Bound states of a waveguide junction with three leads

· · ↑ · · · ·
· A B C D E F
· · G H · ↓ ·
← I J · · · ·
· K L · · · ·
· M · · · · ·

The lettered columns are 2, 3, 2, 3, 3 and 2 wide, and the rows, from the top, 3, 3, 2, 2 and 3 high. Each arrow continues its row or column to infinity. With hard walls, bound the eigenvalues λₙ of −∇² below the continuum.

Bounds are rounded outwards (lower ones down, upper ones up). Gaps and binding energies come from the printed numbers.

The leads are 2 and 3 wide, so the continuum's edge is π²/9 = 1.096623. Cutting off the leads and separating these pieces, with Neumann conditions on all sides that aren't entirely wall, can only lower any level that lies below the edge:

piece | size | hard on | levels/π²
ABC | 7×3 | left | (1/14)² + 0 = 1/196; (3/14)² + 0 = 9/196; too high: (1/14)² + (1/3)² = 205/1764
D | 3×3 | bottom, top | too high: 0 + (1/3)² = 1/9
EF | 5×3 | right, top | (1/10)² + (1/6)² = 17/450; too high: (3/10)² + (1/6)² = 53/450
GH | 5×3 | left, right | (1/5)² + 0 = 1/25; too high: (1/5)² + (1/3)² = 34/225
IK | 2×4 | top | 0 + (1/8)² = 1/64; too high: 0 + (3/8)² = 9/64
JL | 3×4 | right, bottom | (1/6)² + (1/8)² = 25/576; too high: (1/6)² + (3/8)² = 97/576
M | 2×3 | left, right, bottom | too high: (1/2)² + (1/6)² = 5/18

With six values below 1/9, at most six levels lie there. Hard walls around BCGH (5×6, with 61/900) and IJKL (5×4, with 41/400) prove at least two.

Cut each lead off. A hard wall at the cut raises the levels. A Robin wall with the coefficient κ = √(t − ε), where t is that lead's threshold, can only lower any level that lies below the energy ε. With ε at the edge, finite elements (Lehmann–Goerisch from below, Ritz from above) bracket the count:

lead kept, in widths | Robin levels ≥ | hard levels ≤ | count | time
0 | 0.4490, 0.7411, 0.7934, 0.9803, 1.186 | 0.5535, 0.8415, 1.145 | 2 to 4 | 0.4 s
1/2 | 0.5027, 0.8077, 0.8634, 1.013, 1.194 | 0.5124, 0.8146, 0.9535, 1.089, 1.214 | 4 | 0.4 s
3/2 | 0.5075, 0.8103, 0.8963, 1.030, 1.179 | 0.5077, 0.8107, 0.9023, 1.044, 1.200 | 4 | 0.5 s

Putting ε at each level gives the lower bounds below, and trial tails that decay at the rate κ give the upper ones. Binding is the edge minus the upper bound.

n | widest lead's κ | lower | upper | binding/edge | gap/binding
1 | 0.7674 | 0.507567 | 0.507574 | 53.7% | 0.0012%
2 | 0.5347 | 0.810506 | 0.810555 | 26.1% | 0.017%
3 | 0.4442 | 0.899197 | 0.899233 | 18.0% | 0.018%
4 | 0.2461 | 1.03599 | 1.03603 | 5.53% | 0.066%

So exactly four levels lie below the edge. The maps give the trial probabilities in percent (uncertified), with the sign of ψ, or ± where both signs matter.

n = 1, with 2% in the leads:
 2 41 16  1 <1 <1
 · 26 10  ·  ·  ·
<1  2  ·  ·  ·  ·
<1 <1  ·  ·  ·  ·
<1  ·  ·  ·  ·  ·

n = 2, with 1% in the leads:
 −1  −6  −2  <1  <1  <1
  ·  +9  +1   ·   ·   ·
+12 +38   ·   ·   ·   ·
+10 +20   ·   ·   ·   ·
 <1   ·   ·   ·   ·   ·

n = 3, with 20% in the leads:
 <1  <1  +1 +12 +62  +5
  ·  <1  <1   ·   ·   ·
 <1  <1   ·   ·   ·   ·
 <1  <1   ·   ·   ·   ·
 <1   ·   ·   ·   ·   ·

n = 4, with 25% in the leads:
 +4 +27  ±2  <1  <1  <1
  · −19 −10   ·   ·   ·
 +3  ±3   ·   ·   ·   ·
 +3  +4   ·   ·   ·   ·
 <1   ·   ·   ·   ·   ·